Bound states of a waveguide link with two leads

· · · A · · ·
← B · C · · ·
· D E F G H I
← J · K · · ·
· · · L · · ·

The lettered columns are 2, 3, 2, 2, 2 and 2 wide, and the rows, from the top, 3, 2, 2, 2 and 3 high. Each arrow continues its row or column to infinity. With hard walls, bound the eigenvalues λₙ of −∇² below the continuum.

Bounds are rounded outwards (lower ones down, upper ones up). Gaps and binding energies come from the printed numbers.

The leads are 2 wide, so the continuum's edge is π²/4 = 2.467401. Hersch's method gives each shared border its own number p, and adds p∫ψ² over that border to the energy on one side and −p∫ψ² on the other, which changes nothing in total. Each piece then separates into intervals with these Robin coefficients at their ends (∞ at walls), and λ₁ is at least the lowest piece's level. The table gives each interval's two coefficients and its ground state, with rounded constants and coordinates measured within the piece, and adds up the exact levels, each rounded down.

piece | x ends: ground state | y ends: ground state | level ≥
A | (∞, ∞): sin(πx/2) | (−1, ∞): sinh(0.995(3−y)) | 2.467 − 0.990 = 1.477
B | (1, ∞): sin(1.14(2−x)) | (−0.4, ∞): sin(0.380(2−y)) | 1.309 + 0.144 = 1.453
C | (∞, ∞): sin(πx/2) | (−1, 1): exp(−y) | 2.467 − 1.000 = 1.467
D | (∞, 0.7): sin(1.07x) | (0.4, 0.4): cos(0.593y − 0.59) | 1.153 + 0.351 = 1.504
E | (−0.7, −0.9): cosh(0.943x − 0.95) | (∞, ∞): sin(πy/2) | −0.890 + 2.467 = 1.577
F | (0.9, 1): cos(0.844x − 0.82) | (1, 1): cos(0.860y − 0.86) | 0.711 + 0.740 = 1.451
G | (−1, 1): exp(−x) | (∞, ∞): sin(πy/2) | −1.000 + 2.467 = 1.467
H | (−1, 1): exp(−x) | (∞, ∞): sin(πy/2) | −1.000 + 2.467 = 1.467
I | (−1, ∞): sinh(0.958(2−x)) | (∞, ∞): sin(πy/2) | −0.917 + 2.467 = 1.550
J | (1, ∞): sin(1.14(2−x)) | (∞, −0.4): sin(0.380y) | 1.309 + 0.144 = 1.453
K | (∞, ∞): sin(πx/2) | (1, −1): exp(y) | 2.467 − 1.000 = 1.467
L | (∞, ∞): sin(πx/2) | (∞, −1): sinh(0.995y) | 2.467 − 0.990 = 1.477

The leads at B and J, with p = −1, have π²/4 − 1² ≥ 1.467. So λ₁ ≥ 1.451.

Cutting off a lead 1.5 widths down with a Robin wall of coefficient κ leaves a tail that costs at least its threshold minus κ². So λₙ is at least the smaller of that and the cut region's n-th level, which finite elements bound by Lehmann–Goerisch. The same functions, with tails that decay at the rate κ, give upper bounds. Binding is the edge minus the upper bound.

n | κ | lower | upper | binding/edge | gap/binding
1 | 0.917 | 1.62614 | 1.62625 | 34.1% | 0.013%
2 | 0.7797 | 1.85927 | 1.85932 | 24.6% | 0.0082%
3 | 0.2482 | 2.40568 | 2.40578 | 2.50% | 0.16%

Neumann cuts at the arrows' tails leave level 4 at or above 2.674, so exactly three levels lie below the edge. The maps give the trial probabilities in percent (uncertified), with the sign of ψ, or ± where both signs matter.

n = 1, with under 1% in the leads:
 ·  · <1  ·  ·  ·
<1  ·  8  ·  ·  ·
 1  9 66  8 <1 <1
<1  ·  8  ·  ·  ·
 ·  · <1  ·  ·  ·

n = 2, with 6% in the leads:
  ·   ·  <1   ·   ·   ·
+15   ·  <1   ·   ·   ·
+52 +11  −1  <1  <1  <1
+15   ·  <1   ·   ·   ·
  ·   ·  <1   ·   ·   ·

n = 3, with 53% in the leads:
  ·   ·  <1   ·   ·   ·
+21   ·  <1   ·   ·   ·
 ±5  <1  <1  <1  <1  <1
−21   ·  <1   ·   ·   ·
  ·   ·  <1   ·   ·   ·